Order of two Bloch levels at Z in a tetragonal lattice with space group P4/nmm

A particle in the infinite continuum has H = −∇² + V, with

V = −0.2 C₁ + 0.05 C₂
C₁ = cos z
C₂ = sin x sin z + sin y sin z

The coordinates are the phases bᵢ·r of the cell's reciprocal basis, so ∇² = ∂x² + ∂y² + 0.75∂z², with energies in units of ħ²b₁²/2m. Reciprocal vectors G = (h, j, l) have integer entries, and |G|² = h² + j² + 0.75l².

At Bloch vector k = (0, 0, 1/2), sector A is even under (x, y, z) → (−x + π, y, z), (−y + π, −x + π, z) and (x + π, y + π, −z). Sector B is even under (−x + π, y, z) and (y, x, z), and odd under (x + π, y + π, −z). Bound their lowest levels, E_A and E_B, and Δ = E_B − E_A.

Bounds are rounded outwards (lower ones down, upper ones up). Percentages, and bounds on Δ for this V, come from the printed numbers.

Term by term V ≥ −(0.2×1 + 0.05×2) = −0.3, and subdividing the cell proves V ≥ v = −0.224.

Sector A has symmetrized waves of kinetic energy 0.1875, 1.1875, 1.6875, …, of which six are needed.

function | kinetic energy t | mean square
f₁ = cos(z/2) | 0.1875 | 1/2
f₂ = sin x sin(z/2) + sin y sin(z/2) | 1.1875 | 1/2
f₃ = cos(3z/2) | 1.6875 | 1/2
f₄ = sin x sin(3z/2) + sin y sin(3z/2) | 2.6875 | 1/2
f₅ = cos(5z/2) | 4.6875 | 1/2
f₆ = sin x sin(5z/2) + sin y sin(5z/2) | 5.6875 | 1/2

C₁f₁ = (1/2) f₁ + (1/2) f₃
C₂f₁ = (1/2) f₂ + (1/2) f₄
Vf₁ = −0.1 f₁ + 0.025 f₂ − 0.1 f₃ + 0.025 f₄
C₁f₃ = (1/2) f₁ + (1/2) f₅
C₂f₃ = −(1/2) f₂ + (1/2) f₆
Vf₃ = −0.1 f₁ − 0.025 f₂ − 0.1 f₅ + 0.025 f₆

So f₁ has energy θ = 0.1875 − 0.1 = 0.0875, and squared couplings (after normalization) w₂ = 0.025² = 0.000625, w₃ = 0.1² = 0.01 and w₄ = 0.025² = 0.000625. Orthogonal to f₁ and f₃, H ≥ t + v ≥ 1.1875 − 0.224 = 0.9635. So E = 0.0803 is a lower bound if the Schur complement of H − E on f₁ and f₃ is nonnegative. Each other function lowers that by at most the product of its couplings over t + v − E, which leaves 1/2 × [[a, b], [b, c]], with
a = 0.0072 − 0.000625/0.8832 − 0.000625/2.3832 ≥ 0.00623
c = 1.6072 − 0.000625/0.8832 − 0.01/4.3832 − 0.000625/5.3832 ≥ 1.60409
|b| = |−0.1 + 0.000625/0.8832| ≤ 0.0993
As a > 0 and ac ≥ b², E_A ≥ 0.0803. From above, f₁ + u f₃ has energy (0.0875 − 0.2 u + 1.6875 u²)/(1 + u²), and u = 0.062 gives E_A ≤ 0.0813.

Sector B starts at t = 0.1875, 1.1875, 1.6875, …, of which six are needed.

function | t | mean square
g₁ = sin(z/2) | 0.1875 | 1/2
g₂ = sin x cos(z/2) + sin y cos(z/2) | 1.1875 | 1/2
g₃ = sin(3z/2) | 1.6875 | 1/2
g₄ = sin x cos(3z/2) + sin y cos(3z/2) | 2.6875 | 1/2
g₅ = sin(5z/2) | 4.6875 | 1/2
g₆ = sin x cos(5z/2) + sin y cos(5z/2) | 5.6875 | 1/2

C₁g₁ = −(1/2) g₁ + (1/2) g₃
C₂g₁ = (1/2) g₂ − (1/2) g₄
Vg₁ = 0.1 g₁ + 0.025 g₂ − 0.1 g₃ − 0.025 g₄
C₁g₃ = (1/2) g₁ + (1/2) g₅
C₂g₃ = (1/2) g₂ − (1/2) g₆
Vg₃ = −0.1 g₁ + 0.025 g₂ − 0.1 g₅ − 0.025 g₆

Here θ = 0.1875 + 0.1 = 0.2875, and w₂ = 0.025² = 0.000625, w₃ = 0.1² = 0.01 and w₄ = 0.025² = 0.000625. Keeping g₁ and g₃, with E = 0.279 below 1.1875 − 0.224:
a = 0.0085 − 0.000625/0.6845 − 0.000625/2.1845 ≥ 0.0073
c = 1.4085 − 0.000625/0.6845 − 0.01/4.1845 − 0.000625/5.1845 ≥ 1.40507
|b| = |−0.1 − 0.000625/0.6845| ≤ 0.10092
As a > 0 and ac ≥ b², E_B ≥ 0.279. From above, g₁ + u g₃ has energy (0.2875 − 0.2 u + 1.6875 u²)/(1 + u²), and u = 0.071 gives E_B ≤ 0.2804.

So far 0.1977 ≤ Δ ≤ 0.2001, which already puts A lower. Now let P project on a sector's n functions of least kinetic energy, listed above or not. Ritz's upper bound ignores the rest. Schur's lower bound keeps the couplings to them, but lowers V to −0.224 among them. Aronszajn's lowers W = V + 0.224 ≥ 0 to WP(PWP)⁻¹PW, and also bounds the second level, which Temple's inequality needs.

sector | n | Ritz (upper) | Schur | Aronszajn | Temple | (upper − best lower)/splitting | time
A | 1 | 0.0875 | 0.0793 | 0.0798 | 0.0747 | 3.9% | 3 ms
A | 3 | 0.08083 | 0.08050 | 0.08051 | 0.08018 | 0.16% | 3 ms
A | 7 | 0.0805418 | 0.0805325 | 0.0805326 | 0.0805068 | 0.0046% | 3 ms
A | 17 | 0.08053297 | 0.08053296 | 0.08053296 | 0.08053296 | 5.0×10⁻⁶% | 3 ms
B | 1 | 0.2875 | 0.2778 | 0.2781 | 0.2709 | 4.7% | 4 ms
B | 3 | 0.27951 | 0.27928 | 0.27928 | 0.27885 | 0.12% | 4 ms
B | 7 | 0.279315 | 0.279301 | 0.279301 | 0.279245 | 0.0070% | 5 ms
B | 17 | 0.27930179 | 0.27930178 | 0.27930178 | 0.27930177 | 5.0×10⁻⁶% | 4 ms

Hence 0.19876881 ≤ Δ ≤ 0.19876883, and A is lower. Among all the levels at this k (uncertified), E_A is band 1 and E_B is band 2.

First-order perturbation theory gives Δ = 0.2. Second order gives 0.0875 − 0.000625/1 − 0.01/1.5 − 0.000625/2.5 ≈ 0.07996 for A, which is provably too low, by about 0.29% of |Δ|. For B it gives 0.2875 − 0.000625/1 − 0.01/1.5 − 0.000625/2.5 ≈ 0.27996, which is provably too high, by about 0.33% of |Δ|.

By Hellmann–Feynman, ⟨C⟩ is a level's slope in that term's amplitude. The means in the converged states are uncertified, and the last column is proved.

term | mean in f₁ | in state A | in g₁ | in state B | Δ without the term
C₁ | 1/2 | 0.56 | −1/2 | −0.43 | [−0.000001, 0.000001]
C₂ | 0 | −0.03 | 0 | −0.04 | [0.199, 0.200]